SU(4) electrons at fillings 1/5, 4/5 and 4/3 of graphene's N = 2 Landau level, between two metal gates

Electrons with four degenerate flavours on the infinite plane are confined to graphene's N = 2 Landau level, with ν particles per flux quantum. Lengths are in magnetic lengths ℓ, and energies in e²/ℓ. Metal planes lie at distance 0.8 on both sides. The pair potential is v(r) = Σⱼ (−1)ʲ/√(r² + 2.56j²), summed over all integers j, with transform v̂(k) = 2π tanh(0.8k)/k. The level's form factor is F = 1 − (3/4)x + (1/16)x², with x = k². We bound ε, the least interaction energy per particle less the uniform mean field, over all flavour states, in this projected model.

Bounds are rounded outwards: lower ones and their terms down, and upper ones (the trial states' energies) up. Gaps and percentages come from the printed numbers.

The guiding centres Rⱼ have a structure factor s = ⟨|Σⱼ exp(ik·Rⱼ)|²⟩/N ≥ 0, averaged over angles and without the mean density's peak. Write x = k² and [f] = ∫s f exp(−x/2) dx. A particle has on average aₘ = 2ν − 2(−1)ᵐ + [Lₘ] ≥ 0 partners of relative angular momentum m, with Laguerre's Lₘ(x). Swapping a pair's flavours gives −(−1)ᵐ, so the SU(4) generators' structure factor, also nonnegative, has moments [Lₘ]′ = 15/2 − (5/4)aₘ for even m and −15/2 + (3/4)aₘ for odd m. With U = (1 − (3/4)x + (1/16)x²)² v̂/(4π), ε = ε₀ + [U]/2, where ε₀ = −½∫U exp(−x/2) dx = −0.13749, rounded down. Since s ≥ 0, any W ≤ U has [W] ≤ [U], and any Y ≥ 0 has [Y] ≥ 0. A certificate is a W whose moment the constraints bound from below. Interval arithmetic proves each inequality for all x > 0.

ν = 1/5.
W = 0.104505L₀ + 0.0248225L₁ + 0.0597375L₂ + 0.0482825L₃ + 0.0246375L₄ + 0.0046425L₅ = 0.2666275 − 0.4109075x + 0.398835x²/2 − 0.1932575x³/6 + 0.04785x⁴/24 − 0.0046425x⁵/120 ≤ U
Y = 0.00002L₀ − 0.00001L₁ + 0.00001L₂ − 0.00001L₃ + 0.00001L₄ − 0.00001L₅ = 0.00001 + 0.00003x − 0.00006x²/2 + 0.00007x³/6 − 0.00004x⁴/24 + 0.00001x⁵/120 ≥ 0

x | 0.5 | 1 | 1.5 | 2.5 | 4 | 5.7 | 9.5 | 13.8
U | 0.1486 | 0.0324 | 0.0001 | 0.0632 | 0.2304 | 0.3104 | 0.0375 | 0.8723
W | 0.1071 | 0.0249 | 0.00005 | 0.0565 | 0.2230 | 0.3104 | −0.0096 | 0.8695
Y | 0.00002 | 0.00002 | 0.00002 | 0.00002 | 0.0001 | 0.0001 | 0.0005 | 0.0066

So [W] − [Y]′ = 0.22174 − 0.533255ν + 0.10453a₀ + 0.02483a₁ + 0.05975a₂ + 0.04829a₃ + 0.02465a₄ + 0.00465a₅, and ε ≥ −0.13749 + 0.05754 = −0.07995.

ν = 4/5. No short certificate was found that gains much.

ν = 4/3. No short certificate was found that gains much.

Upper bounds come from Hartree–Fock states with full flavours and one partly filled. Uniform occupation f of a flavour gives its particles fε₀. Two crystals with nearly the same aₘ as others are left out.

State | ν = 1/5 | ν = 4/5 | ν = 4/3
uniform occupation | −0.0274 | −0.1099 | −0.1145
stripes | −0.0578 (period 5.2) | −0.1175 (period 5.2) | −0.1225 (period 5.4)
triangular Wigner crystal | −0.0674 | −0.1199 (of holes) | −0.1197
triangular crystal of 2-particle bubbles | −0.0531 | −0.1164 (of holes) | −0.1243
triangular crystal of 3-particle bubbles | – | – | −0.1207
triangular crystal of 4-particle bubbles | – | – | −0.1164

Optimized lower bounds follow, first from the pair constraints up to a given m, and last with one group of them left out.

Constraints | ν = 1/5 | ν = 4/5 | ν = 4/3 | Time
s ≥ 0 alone | −0.1375 | −0.1375 | −0.1375 | –
m ≤ 1 | −0.1375 | −0.1375 | −0.1375 | 0.03 s
m ≤ 3 | −0.1149 | −0.1375 | −0.1375 | 0.05 s
m ≤ 5 | −0.0797 | −0.1375 | −0.1375 | 0.06 s
m ≤ 7 | −0.0777 | −0.1375 | −0.1375 | 0.1 s
m ≤ 11 | −0.0777 | −0.1375 | −0.1375 | 0.2 s
m ≤ 15 | −0.0776 | −0.1375 | −0.1375 | 0.2 s
m ≤ 19 | −0.0775 | −0.1375 | −0.1375 | 0.3 s
m ≤ 18 without aₘ ≥ 0 | −0.1375 | −0.1375 | −0.1375 | –
m ≤ 19 without the flavour channel | −0.0775 | −0.1375 | −0.1375 | –

With gaps relative to the best trial energy:
At ν = 1/5, −0.0775 ≤ ε ≤ −0.0674 (15%); at maximal polarization, the pair constraints of the one partly filled flavour give ε ≥ −0.0773.
At ν = 4/5, −0.1375 ≤ ε ≤ −0.1199 (15%); at maximal polarization, the pair constraints of the one partly filled flavour give ε ≥ −0.1225.
At ν = 4/3, −0.1375 ≤ ε ≤ −0.1243 (11%); at maximal polarization, the pair constraints of the one partly filled flavour give ε ≥ −0.1291.